Anticommutation bounds for the Kitaev model on a trivalent cage of 3 triangles, 2 quadrilaterals, 2 pentagons and 3 heptagons

With Pauli matrices X, Y, Z on 16 sites, H is the sum of
−XᵢXⱼ on i–j = 1–16, 2–4, 3–12, 5–6, 7–8, 9–11, 10–13, 14–15
−3YᵢYⱼ on i–j = 1–2, 3–4, 5–8, 6–7, 9–10, 11–12, 13–14, 15–16
−3ZᵢZⱼ on i–j = 1–6, 2–3, 4–5, 7–15, 8–9, 10–11, 12–13, 14–16
Bound its lowest eigenvalue E₀.

Bounds are rounded outwards (lower ones down, upper ones up). Percentages come from the printed bounds.

The 24 terms alone give E₀ ≥ −8×1 − 16×3 = −56. If strings P anticommute in pairs, (Σ cP)² = Σ c². Split H into such groups, and add up their minima:
  −X₁X₁₆ − 3Y₁Y₂ − 3Z₁Z₆ ≥ −√19
  −X₂X₄ − 3Y₃Y₄ − 3Z₂Z₃ ≥ −√19
  −X₃X₁₂ ≥ −1
  −X₅X₆ − 3Y₅Y₈ − 3Z₄Z₅ ≥ −√19
  −X₇X₈ − 3Y₆Y₇ − 3Z₇Z₁₅ ≥ −√19
  −X₉X₁₁ − 3Y₉Y₁₀ − 3Z₈Z₉ ≥ −√19
  −X₁₀X₁₃ − 3Y₁₃Y₁₄ − 3Z₁₂Z₁₃ ≥ −√19
  −X₁₄X₁₅ − 3Y₁₅Y₁₆ − 3Z₁₄Z₁₆ ≥ −√19
  −3Y₁₁Y₁₂ − 3Z₁₀Z₁₁ ≥ −√18
So E₀ ≥ −7×√19 − 1 − √18 ≥ −35.755.

Halving some terms between two groups does better:
  −0.5X₁X₁₆ − 1.5Y₁Y₂ − 1.5Z₁Z₆ ≥ −√4.75
  −0.5X₁X₁₆ − 1.5Y₁₅Y₁₆ − 1.5Z₁₄Z₁₆ ≥ −√4.75
  −0.5X₂X₄ − 1.5Y₁Y₂ − 1.5Z₂Z₃ ≥ −√4.75
  −0.5X₂X₄ − 1.5Y₃Y₄ − 1.5Z₄Z₅ ≥ −√4.75
  −0.5X₃X₁₂ − 1.5Y₃Y₄ − 1.5Z₂Z₃ ≥ −√4.75
  −0.5X₃X₁₂ − 1.5Y₁₁Y₁₂ − 1.5Z₁₂Z₁₃ ≥ −√4.75
  −0.5X₅X₆ − 1.5Y₅Y₈ − 1.5Z₄Z₅ ≥ −√4.75
  −0.5X₅X₆ − 1.5Y₆Y₇ − 1.5Z₁Z₆ ≥ −√4.75
  −0.5X₇X₈ − 1.5Y₅Y₈ − 1.5Z₈Z₉ ≥ −√4.75
  −0.5X₇X₈ − 1.5Y₆Y₇ − 1.5Z₇Z₁₅ ≥ −√4.75
  −0.5X₉X₁₁ − 1.5Y₉Y₁₀ − 1.5Z₈Z₉ ≥ −√4.75
  −0.5X₉X₁₁ − 1.5Y₁₁Y₁₂ − 1.5Z₁₀Z₁₁ ≥ −√4.75
  −0.5X₁₀X₁₃ − 1.5Y₉Y₁₀ − 1.5Z₁₀Z₁₁ ≥ −√4.75
  −0.5X₁₀X₁₃ − 1.5Y₁₃Y₁₄ − 1.5Z₁₂Z₁₃ ≥ −√4.75
  −0.5X₁₄X₁₅ − 1.5Y₁₃Y₁₄ − 1.5Z₁₄Z₁₆ ≥ −√4.75
  −0.5X₁₄X₁₅ − 1.5Y₁₅Y₁₆ − 1.5Z₇Z₁₅ ≥ −√4.75
So E₀ ≥ −16×√4.75 ≥ −34.872.

From above, take a stabilizer state with Y₁Y₂ = Y₃Y₄ = Y₅Y₈ = Y₆Y₇ = Y₉Y₁₀ = Y₁₁Y₁₂ = Y₁₃Y₁₄ = Y₁₅Y₁₆ = +1. The other 16 terms average 0, as each anticommutes with one of these (X₁X₁₆ with Y₁Y₂, X₂X₄ with Y₁Y₂, X₃X₁₂ with Y₃Y₄, X₅X₆ with Y₅Y₈, X₇X₈ with Y₅Y₈, X₉X₁₁ with Y₉Y₁₀, X₁₀X₁₃ with Y₉Y₁₀, X₁₄X₁₅ with Y₁₃Y₁₄, …). So E₀ ≤ −8×3 = −24.

A Lanczos vector on 65,536 states certifies E₀ ≤ −31.97962. Relative to that upper bound, the groups are 9.0% off and the stabilizer state 25%. A moment bound minimizes ⟨H⟩ requiring only ⟨O†O⟩ ≥ 0, for O in the span of 1 and:
  the 48 single Paulis (24 moments after symmetry): no gain over −56
  the 24 terms, knowing only which anticommute (Lovász): E₀ ≥ −34.872, 9.0% off
  the terms, with their true products (252 moments): E₀ ≥ −34.872, 9.0% off
  + all strings on a site or bond (385 moments, 0.2 s): E₀ ≥ −34.872, 9.0% off
  + products of touching terms (1170 moments, 0.8 s): E₀ ≥ −32.247, 0.84% off

Uncertified means of each type of term:
term | Lovász | last relaxation | a ground state
XX | 0.229 | 0.240 | 0.226
YY | 0.688 | 0.625 | 0.618
ZZ | 0.688 | 0.639 | 0.639